Traces of powers of H for eight Pauli strings on three qubits

Each site has a spin ½ with Pauli matrices X, Y, Z, and a string is a product of these. From symmetries and four moments of the spectrum, bound the lowest eigenvalue E₀ of
  (a) H = −X₂ + 3Z₁X₂ + 3X₁Z₂ + 2X₁X₃ − Y₁Z₃ + Y₂Y₃ − Z₁Z₂X₃ − 2X₁X₂Y₃
  (b) H = X₂ + Z₁X₂ − X₁Z₂ − X₁X₃ − Y₁Z₃ + Y₂Y₃ + Z₁Z₂X₃ + X₁X₂Y₃
  (c) H = −2X₂ + Z₁X₂ − 3X₁Z₂ + 3X₁X₃ − 3Y₁Z₃ − 2Y₂Y₃ + 3Z₁Z₂X₃ − 2X₁X₂Y₃

Bounds are rounded outwards (lower ones down, upper ones up). Percentages come from the rounded numbers as printed.

(a) Let τ be the trace divided by 8, which picks out the constant term. Then τ(H) = 0 and τ(H²) = 1 + 9 + 9 + 4 + 1 + 1 + 1 + 4 = 30. The commuting pairs give
  2(−X₂)(3Z₁X₂) = −6Z₁
  2(−X₂)(2X₁X₃) = −4X₁X₂X₃
  2(−X₂)(−Y₁Z₃) = 2Y₁X₂Z₃
  2(−X₂)(−2X₁X₂Y₃) = 4X₁Y₃
  2(3Z₁X₂)(3X₁Z₂) = 18Y₁Y₂
  2(3X₁Z₂)(2X₁X₃) = 12Z₂X₃
  2(2X₁X₃)(−Y₁Z₃) = −4Z₁Y₃
  2(−Y₁Z₃)(−Z₁Z₂X₃) = −2X₁Z₂Y₃
  2(−Y₁Z₃)(−2X₁X₂Y₃) = −4Z₁X₂X₃
  2(Y₂Y₃)(−Z₁Z₂X₃) = −2Z₁X₂Z₃
so H² = 30 − 6Z₁ − 4X₁X₂X₃ + 2Y₁X₂Z₃ + 4X₁Y₃ + 18Y₁Y₂ + 12Z₂X₃ − 4Z₁Y₃ − 2X₁Z₂Y₃ − 4Z₁X₂X₃ − 2Z₁X₂Z₃. Pairing equal strings, τ(H³) = 0 and τ(H⁴) = 30² + 6² + 4² + 2² + 4² + 18² + 12² + 4² + 2² + 4² + 2² = 1480.

By Samuelson's inequality, a value taken by a fraction w of a list is within √(variance·(1/w − 1)) of its mean. With w = 1/8, E₀ ≥ −√(30·7) = −√210 ≥ −14.4914.

The same inequality holds for the spectrum of (H − 3/2)². For (H − a)², the mean is τ(H²) + a² and the variance is τ(H⁴) − τ(H²)² − 4aτ(H³) + 4a²τ(H²). Here the mean is 30 + 9/4 = 129/4 and the variance is 1480 − 900 + 270 = 850. So (E₀ − 3/2)² ≤ 129/4 + √(850·7) = 129/4 + 5√238, and E₀ ≥ −8.9588.

The best mixed state proportional to (H − b)² has as its energy the lower root of τ(H²)x² − τ(H³)x − τ(H²)². From 30x² − 900 = 0, E₀ ≤ −√30 ≤ −5.4772. To do better, take the state (unnormalized, with Z = 1 on ↑):
  (4 + i)|↑↑↑⟩ + 4|↑↑↓⟩ + (−4 + 2i)|↑↓↑⟩ + (1 − 3i)|↑↓↓⟩ − 6|↓↑↑⟩ + (−3 − 3i)|↓↑↓⟩ − 5|↓↓↑⟩ + (−3 − 2i)|↓↓↓⟩ on sites 1, 2 and 3, with ⟨X₂⟩ = 14/31, ⟨X₁Z₂⟩ = −118/155, ⟨X₁X₃⟩ = −72/155, ⟨Y₁Z₃⟩ = 78/155, ⟨Z₁X₂⟩ = −22/31, ⟨Y₂Y₃⟩ = −8/31, ⟨X₁X₂Y₃⟩ = 2/5, ⟨Z₁Z₂X₃⟩ = 46/155
This gives ⟨H⟩ = −14/31 + 3·(−22/31) + 3·(−118/155) + 2·(−72/155) − 78/155 − 8/31 − 46/155 − 2·(2/5) = −1186/155 ≤ −7.6516.

Hence −8.9588 ≤ E₀ ≤ −7.6516, a gap of 17% of the trial energy's depth below the spectrum's mean (at 0). Numerically (uncertified) E₀ ≈ −7.7051, so the lower bound has 96% of the slack.

(b) Here τ(H²) = 1 + 1 + 1 + 1 + 1 + 1 + 1 + 1 = 8. The commuting pairs give
  2(X₂)(Z₁X₂) = 2Z₁
  2(X₂)(−X₁X₃) = −2X₁X₂X₃
  2(X₂)(−Y₁Z₃) = −2Y₁X₂Z₃
  2(X₂)(X₁X₂Y₃) = 2X₁Y₃
  2(Z₁X₂)(−X₁Z₂) = −2Y₁Y₂
  2(−X₁Z₂)(−X₁X₃) = 2Z₂X₃
  2(−X₁X₃)(−Y₁Z₃) = 2Z₁Y₃
  2(−Y₁Z₃)(Z₁Z₂X₃) = 2X₁Z₂Y₃
  2(−Y₁Z₃)(X₁X₂Y₃) = 2Z₁X₂X₃
  2(Y₂Y₃)(Z₁Z₂X₃) = 2Z₁X₂Z₃
so H² = 8 + 2Z₁ − 2X₁X₂X₃ − 2Y₁X₂Z₃ + 2X₁Y₃ − 2Y₁Y₂ + 2Z₂X₃ + 2Z₁Y₃ + 2X₁Z₂Y₃ + 2Z₁X₂X₃ + 2Z₁X₂Z₃. Pairing equal strings, τ(H³) = 0 and τ(H⁴) = 8² + 2² + 2² + 2² + 2² + 2² + 2² + 2² + 2² + 2² + 2² = 104.

With w = 1/8, E₀ ≥ −√(8·7) = −2√14 ≥ −7.4834.

The same inequality holds for the spectrum of (H − 1)². Here the mean is 8 + 1 = 9 and the variance is 104 − 64 + 32 = 72. So (E₀ − 1)² ≤ 9 + √(72·7) = 9 + 6√14, and E₀ ≥ −4.6081.

From 8x² − 64 = 0, E₀ ≤ −2√2 ≤ −2.8284. To do better, take the state:
  (3 + 3i)|↑↑↑⟩ − 5|↑↑↓⟩ + (−1 − 3i)|↑↓↑⟩ + 5|↑↓↓⟩ + (−2 + 3i)|↓↑↑⟩ + (−2 + 3i)|↓↑↓⟩ + (3 − i)|↓↓↑⟩ + (−2 − 2i)|↓↓↓⟩ on sites 1, 2 and 3, with ⟨X₂⟩ = −48/61, ⟨X₁Z₂⟩ = 23/61, ⟨X₁X₃⟩ = 36/61, ⟨Y₁Z₃⟩ = 50/61, ⟨Z₁X₂⟩ = −26/61, ⟨Y₂Y₃⟩ = −17/61, ⟨X₁X₂Y₃⟩ = −29/61, ⟨Z₁Z₂X₃⟩ = −27/61
This gives ⟨H⟩ = −48/61 − 26/61 − 23/61 − 36/61 − 50/61 − 17/61 − 27/61 − 29/61 = −256/61 ≤ −4.1967.

Hence −4.6081 ≤ E₀ ≤ −4.1967, a gap of 9.8% of the trial energy's depth below the spectrum's mean (at 0). Numerically E₀ ≈ −4.2152, so the lower bound has 96% of the slack.

(c) Here τ(H²) = 4 + 1 + 9 + 9 + 9 + 4 + 9 + 4 = 49. The commuting pairs give
  2(−2X₂)(Z₁X₂) = −4Z₁
  2(−2X₂)(3X₁X₃) = −12X₁X₂X₃
  2(−2X₂)(−3Y₁Z₃) = 12Y₁X₂Z₃
  2(−2X₂)(−2X₁X₂Y₃) = 8X₁Y₃
  2(Z₁X₂)(−3X₁Z₂) = −6Y₁Y₂
  2(−3X₁Z₂)(3X₁X₃) = −18Z₂X₃
  2(3X₁X₃)(−3Y₁Z₃) = −18Z₁Y₃
  2(−3Y₁Z₃)(3Z₁Z₂X₃) = 18X₁Z₂Y₃
  2(−3Y₁Z₃)(−2X₁X₂Y₃) = −12Z₁X₂X₃
  2(−2Y₂Y₃)(3Z₁Z₂X₃) = −12Z₁X₂Z₃
so H² = 49 − 4Z₁ − 12X₁X₂X₃ + 12Y₁X₂Z₃ + 8X₁Y₃ − 6Y₁Y₂ − 18Z₂X₃ − 18Z₁Y₃ + 18X₁Z₂Y₃ − 12Z₁X₂X₃ − 12Z₁X₂Z₃. Pairing equal strings, τ(H³) = 0 and τ(H⁴) = 49² + 4² + 12² + 12² + 8² + 6² + 18² + 18² + 18² + 12² + 12² = 4065.

With w = 1/8, E₀ ≥ −√(49·7) = −7√7 ≥ −18.5203.

The same inequality holds for the spectrum of (H − 5/2)². Here the mean is 49 + 25/4 = 221/4 and the variance is 4065 − 2401 + 1225 = 2889. So (E₀ − 5/2)² ≤ 221/4 + √(2889·7) = 221/4 + 3√2247, and E₀ ≥ −11.552.

From 49x² − 2401 = 0, E₀ ≤ −7. To do better, take the state:
  5|↑↑↑⟩ + (−5 − i)|↑↑↓⟩ − 3i|↑↓↑⟩ + (−3 − 3i)|↑↓↓⟩ + (3 + 4i)|↓↑↑⟩ + (−2 + 4i)|↓↑↓⟩ + (3 + 4i)|↓↓↑⟩ + (−2 + 3i)|↓↓↓⟩ on sites 1, 2 and 3, with ⟨X₂⟩ = 118/161, ⟨X₁Z₂⟩ = 72/161, ⟨X₁X₃⟩ = −118/161, ⟨Y₁Z₃⟩ = 132/161, ⟨Z₁X₂⟩ = −2/7, ⟨Y₂Y₃⟩ = 44/161, ⟨X₁X₂Y₃⟩ = 58/161, ⟨Z₁Z₂X₃⟩ = −76/161
This gives ⟨H⟩ = −2·(118/161) − 2/7 − 3·(72/161) + 3·(−118/161) − 3·(132/161) − 2·(44/161) + 3·(−76/161) − 2·(58/161) = −240/23 ≤ −10.4347.

Hence −11.552 ≤ E₀ ≤ −10.4347, a gap of 11% of the trial energy's depth below the spectrum's mean (at 0). Numerically E₀ ≈ −10.4796, so the lower bound has 96% of the slack.